Three-photon Rabi model with a Kerr term: can a converged truncation be trusted?

A doublet (σz = ±1, σ₊ = σ₋† = |↑⟩⟨↓|) couples to an untruncated oscillator a. In units of a's quantum,
H = a†a + 0.5σz + 0.001875a†²a² + 0.05(a³ + a†³)(σ₊ + σ₋).
Among the states that H connects to |2,↓⟩ (two quanta), the lowest level seems to settle when a few are kept. Is that plateau the sector's ground energy?

Bounds are rounded outwards (lower ones down, upper ones up). Gaps and percentages come from the printed numbers.

a³σ₊ annihilates |2,↓⟩, and a†³σ₊ and a†³σ₋ alternately generate |2,↓⟩, |5,↑⟩, |8,↓⟩, |11,↑⟩, |14,↓⟩, …. In this chain d(n) = ⟨n|H|n⟩ and β(n) = ⟨n−1|H|n⟩², counting sites from 0.
|6j+2,↓⟩: d(2j) = (6j+2) − 0.5 + 0.001875(6j+2)(6j+1) = 0.0675j² + 6.03375j + 1.50375, β(2j) = 0.0025(6j+2)(6j+1)(6j).
|6j+5,↑⟩: d(2j+1) = (6j+5) + 0.5 + 0.001875(6j+5)(6j+4) = 0.0675j² + 6.10125j + 5.5375, β(2j+1) = 0.0025(6j+5)(6j+4)(6j+3).
Thus d = 1.50375, 5.5375, 7.605, 11.70625, 13.84125, 18.01, 20.2125, 24.44875, … and β = 0, 0.15, 0.84, 2.475, 5.46, 10.2, 17.1, 26.565, ….

Cut after sites 1, 2, 3, 4, 6 and 8, the chain gives the upper bounds 1.46690040, 1.46563102, 1.46557716, 1.46557463, 1.46557448 and 1.46557448.

Further along, a flat wave of alternating sign has about this energy:
n | (d(n) + d(n+1))/2 | β(n+1) | β(n+2) | mean d minus both √β
2 | 9.655625 | 2.475 | 5.46 | 5.75
4 | 15.925625 | 10.2 | 17.1 | 8.60
10 | 35.545625 | 98.175 | 126.54 | 14.4
20 | 70.945625 | 655.2 | 751.74 | 17.9
40 | 151.870625 | 4766.25 | 5120.64 | 11.3
100 | 475.645625 | 70235.4 | 72335.34 | −58.3
200 | 1285.270625 | 550870.65 | 559119.84 | −205
400 | 3917.020625 | 4363341.15 | 4396038.84 | −269
1000 | 19912.270625 | 67770352.65 | 67973595.84 | 3435

For any weight q > 0, a link can lower the energy by at most qψ(n)² + (β/q)ψ(n−1)², by a completed square. So H ≥ diag R, with R(n) = d(n) − q(n) − β(n+1)/q(n+1) and q(0) = 0. The weights q(2j) = 0.00125(6j+2)(6j+1) and q(2j+1) = 0.00125(6j+5)(6j+4) give, for n ≥ 1,
R(2j) = 0.0675j² + 6.03375j + 1.50375 − 0.00125(6j+2)(6j+1) − 2(6j+3) = 0.0225j² − 5.98875j − 4.49875,
R(2j+1) = 0.0675j² + 6.10125j + 5.5375 − 0.00125(6j+5)(6j+4) − 2(6j+6) = 0.0225j² − 5.96625j − 6.4875.
So the lowest energy is E ≥ R(266) = −403.

Now keep up to 415 sites exact. Positive Schur pivots on those sites prove each lower bound. With S = d(0) − E ≈ 290:
last site kept | lower (pivots) | upper (chain cut there) | gap/S | time
51 | −403 (tail) | 2 | 1.4 | 7 ms
100 | −403 (tail) | −36 | 1.3 | 10 ms
166 | −403 (tail) | −128 | 0.95 | 20 ms
243 | −403 (tail) | −224 | 0.62 | 20 ms
326 | −384 | −281 | 0.36 | 30 ms
414 | −288.4137 | −288.4114 | 7.9e-6 | 40 ms
(tail): set by the least R further out.

So the plateau is misleading: E lies at least 289.87 below 1.46557448. The last trial state peaks on site 330, |992,↓⟩, with ⟨a†a⟩ ≈ 995 and ⟨σz⟩ ≈ −2e-4, where the chain cut after site 8 has ⟨a†a⟩ ≈ 2.03 and ⟨σz⟩ ≈ −0.981 (uncertified). The first bound is short by 40% of S.